Thermal magnetization of the spin-½ XY ferromagnet in a field on the alternating chain at T = 5

The infinite alternating chain has sites A and B in each cell (x). With a bare letter meaning cell 0, the bonds of type 1 are the translates of A–B; those of type 2 are the translates of A–B(−1). Each site has Pauli matrices X, Y, Z, and H is the sum of −XᵢXⱼ − YᵢYⱼ over bonds of type 1, −2 XᵢXⱼ − 2 YᵢYⱼ over bonds of type 2 and −Zᵢ over sites. Bound ⟨Z₁⟩, where spin 1 is on A, in any equilibrium state at temperature T = 5 that has all of H's symmetries.

Bounds are rounded outwards (lower ones down, upper ones up), unless marked "about". Gaps come from the printed numbers.

In equilibrium no local operator a can lower the free energy, which gives the energy–entropy balance ⟨a†[H,a]⟩/T ≥ ⟨a†a⟩ ln(⟨a†a⟩/⟨aa†⟩). The right side is convex, and so at least its tangent (1 + t)⟨a†a⟩ − c⟨aa†⟩ whenever c ≥ eᵗ.

Number the nearby sites 2 = B(−1), 3 = B, 4 = A(−1). Then [H, X₁] = 2iZ₁Y₃ + 4iZ₁Y₂ − 2iY₁ and [H, Z₁] = 2iY₁X₃ − 2iX₁Y₃ + 4iY₁X₂ − 4iX₁Y₂, and so on. Symmetry, with complex conjugation, reduces the averages needed below to m₁ = ⟨Z₁⟩, m₂ = ⟨Z₁Z₂⟩, m₃ = ⟨X₁X₃⟩, m₄ = ⟨X₁Z₂X₃⟩, m₅ = ⟨X₁X₂⟩ and m₆ = ⟨Z₁X₂X₃⟩. Each inequality is scaled to whole numbers.

For a lower bound:
a = X₁X₂ + iX₁Y₂ + iY₁X₂ − Y₁Y₂ has ⟨a†a⟩ = 4 − 8m₁ + 4m₂, ⟨aa†⟩ = 4 + 8m₁ + 4m₂ and ⟨a†[H,a]⟩ = −16 + 32m₁ − 16m₂ + 16m₃ − 16m₄, and with t = 1/2, c = 5/3 gives −19 + 238m₁ − 19m₂ + 24m₃ − 24m₄ ≥ 0.
a = X₂ + iY₂ + Z₁X₂ + iZ₁Y₂ has ⟨a†a⟩ = 4 − 4m₂, ⟨aa†⟩ = 4 + 8m₁ + 4m₂ and ⟨a†[H,a]⟩ = −8 + 8m₂ + 16m₃ + 32m₅, and with t = 1, c = 11/4 gives 7 + 110m₁ + 103m₂ + 16m₃ + 32m₅ ≥ 0.
The positive operator (1 − Z₂)(1 − X₁X₃) gives 1 − m₁ − m₃ + m₄ ≥ 0.
Added with weights 5, 1, 118, these make 30 + 1182m₁ + 8m₂ + 18m₃ − 2m₄ + 32m₅ ≥ 0. As no m exceeds 1 in size, m₁ ≥ −15/197, about −0.076.

For an upper bound:
a = X₂ − iY₂ + X₁ − iY₁ has ⟨a†a⟩ = 4 + 4m₁ + 4m₅, ⟨aa†⟩ = 4 − 4m₁ + 4m₅ and ⟨a†[H,a]⟩ = 8 − 8m₁ − 16m₂ + 8m₃ + 24m₅ − 8m₆, and with t = 1/2, c = 5/3 gives 17 − 107m₁ − 24m₂ + 12m₃ + 41m₅ − 12m₆ ≥ 0.
a = X₁X₂ − iX₁Y₂ − iY₁X₂ − Y₁Y₂ has ⟨a†a⟩ = 4 + 8m₁ + 4m₂, ⟨aa†⟩ = 4 − 8m₁ + 4m₂ and ⟨a†[H,a]⟩ = 16 + 32m₁ + 16m₂ + 16m₃ + 16m₄, and with t = 3/2, c = 9/2 gives 7 − 31m₁ + 7m₂ + 2m₃ + 2m₄ ≥ 0.
a = X₂ − X₁ + iY₁Z₂ − iZ₁Y₂ has ⟨a†a⟩ = 4 + 4m₂, ⟨aa†⟩ = 4 − 4m₂ − 8m₅ and ⟨a†[H,a]⟩ = 16 + 16m₁ + 16m₂ + 16m₃, and with t = 3/2, c = 9/2 gives 14 + 4m₁ − 31m₂ + 4m₃ − 45m₅ ≥ 0.
The positive operator (1 − X₁X₂)(1 − Y₁Z₂Y₃) gives 1 − m₄ − m₅ + m₆ ≥ 0.
Added with weights 3, 19, 2, 36, these make 248 − 902m₁ − m₂ + 82m₃ + 2m₄ − 3m₅ ≥ 0. As no m exceeds 1 in size, m₁ ≤ 168/451, about 0.373.

Imposing this for every a on k connected sites, at 12 equally spaced t up to ±1.375, with stationarity and positive density matrices on k + 1 sites, is a semidefinite program. Gaps are relative to a 14-site cluster's uncertified 0.16.
k | shapes of k sites | unknown averages | m₁ ≥ | m₁ ≤ | gap | time
1 | 1 | 5 | −0.199 | 0.419 | 386% | 0.3 s
2 | 2 | 11 | 0.053 | 0.252 | 124% | 0.2 s
3 | 1 | 41 | 0.106 | 0.215 | 68% | 1 s

At k = 3, the range is [−1.000, 1.000] without the balance inequalities, [0.083, 0.396] with only the negative t, [0.092, 0.216] with only the positive t, and [0.105, 0.216] with four t up to ±1.125. Leaving out stationarity changes neither end by as much as 0.001. At other temperatures, with the t spaced to suit, it is [0.046, 0.053] at T = 20, [0.081, 0.108] at T = 10, [0.066, 0.348] at T = 5/2 and [−0.022, 0.408] at T = 5/4.